Three-index conditions on a few orbitals: the nitrosonium ion (NO⁺) at 1.8 Å, (10e, 8o)

The bond is stretched from 1.06 to 1.8 Å. H is the Coulomb Hamiltonian of 10 electrons in the 8 natural orbitals of a ¹A₁ CASSCF/def2-SVP solution, with 2 inner orbitals (2 a₁) kept full. This finite model is defined by its integrals in double precision, and its lower bounds say nothing about the continuum.

Orbitals (C2v labels; main atomic weights):
1 (a₁): O 2sσ
2 (a₁): N 2sσ
3 (a₁): σ; O 2p 62%, N 2p 34%
4 (b₁), 5 (b₂): π; O 2p 61%, N 2p 39%
6 (b₁), 7 (b₂): π*; N 2p 60%, O 2p 39%
8 (a₁): σ*; N 2p 64%, O 2p 31%

The determinant Φ with occupations |22222000⟩ lies at −128.1955 hartree. E is H's lowest singlet eigenvalue, in millihartree (mEh) from there, and −E will be called the correlation energy. On which orbitals must T1 and T2′ be imposed to mend the DQG lower bound?

Energy bounds are rounded outwards (lower ones down, upper ones up). The gaps and percentages that follow come from the printed numbers.

⟨H⟩ is linear in the one- and two-electron density matrices (the moments), so its minimum under conditions that every state obeys is a lower bound, here certified in interval arithmetic. The minimizing moments are called the optimum. With annihilators a, occupations n = a†a and their total N, ⟨B†B⟩ ≥ 0 for any linear combination B of monomials aa (D), a†a† (Q) or a†a (G). For aaa (T1) or a†aa (T2), the three-electron terms cancel in ⟨B†B + BB†⟩ ≥ 0. T2′ is ⟨B†B + CC†⟩ ≥ 0, where C is of type a†aa and B adds single annihilators to it. The moments are spin-invariant, and obey the sum rules ⟨X(N − 10)⟩ = ⟨XS_z⟩ = 0 for X = 1 or a†a.

Full CI (328 ¹A₁ functions) gives a state Ψ with the leading weights |22222000⟩ 0.502, |22220020⟩ 0.106, |22202200⟩ 0.106, |22211110⟩ 0.106, |22200220⟩ 0.031, |22112101⟩ 0.029 and occupations 1.998, 1.985, 1.818, 1.510, 1.510, 0.495, 0.495, 0.189. With such a weight, Φ may lie well above the Hartree–Fock determinant, which would make relative gaps look smaller. Ψ proves E ≤ −490.84 and is numerically exact, so a lower bound's gap to that is its own slack. DQG gives E ≥ −529.5 in 0.3 s, a gap of 38.66 mEh, or 7.9% of the correlation energy.

Restricted to k orbitals, T1 and T2′ are matrices with one row for each operator, or k(2k² − k + 1) spin-adapted rows. The DQG optimum, with (uncertified) occupations 1.997, 1.970, 1.780, 1.491, 1.491, 0.522, 0.522, 0.229, violates them by over 10⁻⁵ on 6 of the 28 pairs, 36 of the 56 triples and 69 of the 70 quadruples of orbitals. An eigenvalue is the least value of a condition's mean square over B with coefficients of norm 1. Each line below adds the conditions on one of the most violated sets to DQG, or on all sets of a size at once, as separate matrices.
orbitals | rows | lowest eigenvalue | E ≥ | DQG gap closed
{4,8} | 14 | −0.0058 | −529.5 | 0%
{5,8} | 14 | −0.0058 | −529.5 | 0%
{3,6,7} | 48 | −0.039 | −528.4 | 2.8%
{4,5,8} | 48 | −0.032 | −528.6 | 2.3%
{4,6,8} | 48 | −0.021 | −529.4 | 0.3%
{3,4,6,8} | 116 | −0.040 | −527.7 | 4.7%
{3,5,7,8} | 116 | −0.040 | −527.7 | 4.7%
{3,6,7,8} | 116 | −0.040 | −527.0 | 6.5%
{3,4,6,7} | 116 | −0.040 | −528.4 | 2.8%
all pairs | 392 | – | −529.4 | 0.3%
all triples | 2688 | – | −526.1 | 8.8%
all quadruples | 8120 | – | −521.8 | 20%

Now grow the best of those quadruples, 3 [σ], 6, 7 [π*] and 8 [σ*], by adding each time the orbital that exposes the lowest eigenvalue. The DQG optimum violates T1 on the set. Take B₁ = a₈↑a₆↑a₃↓ and B₂ = a₈↑a₆↓a₃↑ (braces are anticommutators).
rounded mean of | Ψ | DQG
{B₁†, B₁} = n₃↓n₆↑n₈↑ + (1−n₃↓)(1−n₆↑)(1−n₈↑) = 1 − n₃↓ − n₆↑ − n₈↑ + n₃↓n₆↑ + n₃↓n₈↑ + n₆↑n₈↑ | 0.019 | 0.020
{B₂†, B₂} = n₃↑n₆↓n₈↑ + (1−n₃↑)(1−n₆↓)(1−n₈↑) | 0.027 | 0.006
{B₁†, B₂} = [n₈↑ + (1−n₈↑)]a†₃↓a†₆↑a₆↓a₃↑ = a†₃↓a†₆↑a₆↓a₃↑ | 0.002 | 0.019
In the last column the cross term's size exceeds the Cauchy–Schwarz limit √(0.020×0.006) = 0.011. For B = B₁ − B₂, ⟨B†B + BB†⟩ = 0.020 + 0.006 − 2×0.019 = −0.012, against 0.042 in Ψ.
The DQG optimum violates T2′ on the set. Take B₁ = a†₆↓a₈↑a₆↑, B₂ = a†₇↓a₈↑a₇↑ and B₃ = a†₃↓a₈↑a₃↑.
rounded mean of | Ψ | DQG
{B₁†, B₁} = n₆↑(1−n₆↓)n₈↑ + (1−n₆↑)n₆↓(1−n₈↑) = n₆↓ − n₆↑n₆↓ + n₆↑n₈↑ − n₆↓n₈↑ | 0.060 | 0.075
{B₂†, B₂} = n₇↑(1−n₇↓)n₈↑ + (1−n₇↑)n₇↓(1−n₈↑) | 0.060 | 0.075
{B₃†, B₃} = n₃↑(1−n₃↓)n₈↑ + (1−n₃↑)n₃↓(1−n₈↑) | 0.034 | 0.013
{B₁†, B₂} = [n₈↑ + (1−n₈↑)]a†₆↑a†₇↓a₇↑a₆↓ = a†₆↑a†₇↓a₇↑a₆↓ | −0.051 | −0.072
{B₁†, B₃} = [n₈↑ + (1−n₈↑)]a†₃↓a†₆↑a₆↓a₃↑ = a†₃↓a†₆↑a₆↓a₃↑ | 0.002 | 0.019
{B₂†, B₃} = [n₈↑ + (1−n₈↑)]a†₃↓a†₇↑a₇↓a₃↑ = a†₃↓a†₇↑a₇↓a₃↑ | 0.002 | 0.019
For B = B₁ + B₂ − B₃, the last column gives ⟨B†B + BB†⟩ = 0.075 + 0.075 + 0.013 − 2×0.072 − 2×0.019 − 2×0.019 = −0.057, against 0.044 in Ψ. With 116 rows on {3,6,7,8} (0.3 s), E ≥ −527.0: 6.5% of the DQG gap is closed.

Adding orbital 1, 2, 4 or 5 would expose an eigenvalue of −0.0024, −0.0081, −0.037 or −0.037, so 4 [π] is next. The previous optimum violates T1 on the enlarged set. Take B₁ = a₆↓a₆↑a₃↑, B₂ = a₈↑a₆↓a₄↑ and B₃ = a₈↑a₆↑a₄↓.
rounded mean of | Ψ | optimum
{B₁†, B₁} = n₃↑n₆↑n₆↓ + (1−n₃↑)(1−n₆↑)(1−n₆↓) = 1 − n₃↑ − n₆↑ − n₆↓ + n₃↑n₆↑ + n₃↑n₆↓ + n₆↑n₆↓ | 0.191 | 0.208
{B₂†, B₂} = n₄↑n₆↓n₈↑ + (1−n₄↑)(1−n₆↓)(1−n₈↑) | 0.046 | 0.052
{B₃†, B₃} = n₄↓n₆↑n₈↑ + (1−n₄↓)(1−n₆↑)(1−n₈↑) | 0.025 | 0.027
{B₁†, B₂} = −[n₆↓ + (1−n₆↓)]a†₃↑a†₆↑a₈↑a₄↑ = −a†₃↑a†₆↑a₈↑a₄↑ | 0.072 | 0.094
{B₁†, B₃} = [n₆↑ + (1−n₆↑)]a†₃↑a†₆↓a₈↑a₄↓ = a†₃↑a†₆↓a₈↑a₄↓ | −0.007 | −0.023
{B₂†, B₃} = [n₈↑ + (1−n₈↑)]a†₄↑a†₆↓a₆↑a₄↓ = a†₄↑a†₆↓a₆↑a₄↓ | 0.009 | 0.022
For B = B₁ − 2B₂ + 2B₃, the last column gives ⟨B†B + BB†⟩ = 0.208 + 4×0.052 + 4×0.027 − 4×0.094 − 4×0.023 − 8×0.022 = −0.120, against 0.087 in Ψ.
The previous optimum violates T2′ on the enlarged set. Take B₁ = a†₃↓a₄↓a₄↑, B₂ = a†₈↓a₆↓a₄↑ and B₃ = a†₈↓a₆↑a₄↓.
rounded mean of | Ψ | optimum
{B₁†, B₁} = (1−n₃↓)n₄↑n₄↓ + n₃↓(1−n₄↑)(1−n₄↓) = n₃↓ − n₃↓n₄↑ − n₃↓n₄↓ + n₄↑n₄↓ | 0.190 | 0.202
{B₂†, B₂} = n₄↑n₆↓(1−n₈↓) + (1−n₄↑)(1−n₆↓)n₈↓ | 0.049 | 0.051
{B₃†, B₃} = n₄↓n₆↑(1−n₈↓) + (1−n₄↓)(1−n₆↑)n₈↓ | 0.027 | 0.026
{B₁†, B₂} = [n₄↑ + (1−n₄↑)]a†₄↓a†₈↓a₆↓a₃↓ = a†₄↓a†₈↓a₆↓a₃↓ | −0.072 | −0.094
{B₁†, B₃} = −[n₄↓ + (1−n₄↓)]a†₄↑a†₈↓a₆↑a₃↓ = −a†₄↑a†₈↓a₆↑a₃↓ | 0.007 | 0.023
{B₂†, B₃} = [(1−n₈↓) + n₈↓]a†₄↑a†₆↓a₆↑a₄↓ = a†₄↑a†₆↓a₆↑a₄↓ | 0.009 | 0.022
For B = B₁ + 2B₂ − 2B₃, the last column gives ⟨B†B + BB†⟩ = 0.202 + 4×0.051 + 4×0.026 − 4×0.094 − 4×0.023 − 8×0.022 = −0.134, against 0.106 in Ψ. With 230 rows on {3,4,6,7,8} (0.5 s), E ≥ −525.8: 9.6% of the DQG gap is closed.

Adding orbital 1, 2 or 5 would expose an eigenvalue of −0.0036, −0.015 or −0.052, so 5 [π] is next. The previous optimum violates T1 on the enlarged set. Take B₁ = a₇↑a₄↓a₄↑ and B₂ = a₆↑a₅↓a₄↑.
rounded mean of | Ψ | optimum
{B₁†, B₁} = n₄↑n₄↓n₇↑ + (1−n₄↑)(1−n₄↓)(1−n₇↑) = 1 − n₄↑ − n₄↓ − n₇↑ + n₄↑n₄↓ + n₄↑n₇↑ + n₄↓n₇↑ | 0.253 | 0.292
{B₂†, B₂} = n₄↑n₅↓n₆↑ + (1−n₄↑)(1−n₅↓)(1−n₆↑) | 0.082 | 0.065
{B₁†, B₂} = [n₄↑ + (1−n₄↑)]a†₄↓a†₇↑a₆↑a₅↓ = a†₄↓a†₇↑a₆↑a₅↓ | −0.136 | −0.150
In the last column the cross term's size exceeds the Cauchy–Schwarz limit √(0.292×0.065) = 0.138. For B = B₁ + 2B₂, ⟨B†B + BB†⟩ = 0.292 + 4×0.065 − 4×0.150 = −0.048, against 0.037 in Ψ.
The previous optimum violates T2′ on the enlarged set. Take B₁ = a†₅↓a₄↓a₄↑ and B₂ = a†₇↑a₆↑a₄↑.
rounded mean of | Ψ | optimum
{B₁†, B₁} = n₄↑n₄↓(1−n₅↓) + (1−n₄↑)(1−n₄↓)n₅↓ = n₅↓ + n₄↑n₄↓ − n₄↑n₅↓ − n₄↓n₅↓ | 0.252 | 0.296
{B₂†, B₂} = n₄↑n₆↑(1−n₇↑) + (1−n₄↑)(1−n₆↑)n₇↑ | 0.082 | 0.063
{B₁†, B₂} = [n₄↑ + (1−n₄↑)]a†₄↓a†₇↑a₆↑a₅↓ = a†₄↓a†₇↑a₆↑a₅↓ | −0.136 | −0.150
In the last column the cross term's size exceeds the Cauchy–Schwarz limit √(0.296×0.063) = 0.137. For B = B₁ + 2B₂, ⟨B†B + BB†⟩ = 0.296 + 4×0.063 − 4×0.150 = −0.052, against 0.036 in Ψ. With 402 rows on {3,4,5,6,7,8} (0.9 s), E ≥ −521.5: 21% of the DQG gap is closed.

Adding orbital 1 or 2 would expose an eigenvalue of −0.0072 or −0.025, so 2 [N 2sσ] is next. With 644 rows on {2,3,4,5,6,7,8} (1.4 s), E ≥ −510.11: 50% of the DQG gap is closed.

Orbital 1 [O 2sσ] comes last. With 968 rows on {1,2,3,4,5,6,7,8} (3.1 s), E ≥ −505.50: 62% of the DQG gap is closed, and 14.66 mEh (3.0% of the correlation energy) is left.

Leaving one orbital out loses part of the full gain, from DQG to T1 and T2′ on all orbitals:
orbital | occupation in Ψ | E ≥ | share of the full gain lost
1 [O 2sσ] | 1.998 | −510.11 | 19%
2 [N 2sσ] | 1.985 | −518.0 | 52%
3 [σ] | 1.818 | −523.5 | 75%
4 [π] | 1.510 | −521.0 | 65%
5 [π] | 1.510 | −521.0 | 65%
6 [π*] | 0.495 | −520.9 | 64%
7 [π*] | 0.495 | −520.9 | 64%
8 [σ*] | 0.189 | −522.8 | 72%

So 7 of the 8 orbitals, with 67% of the rows, bring 81% of what all 8 gain.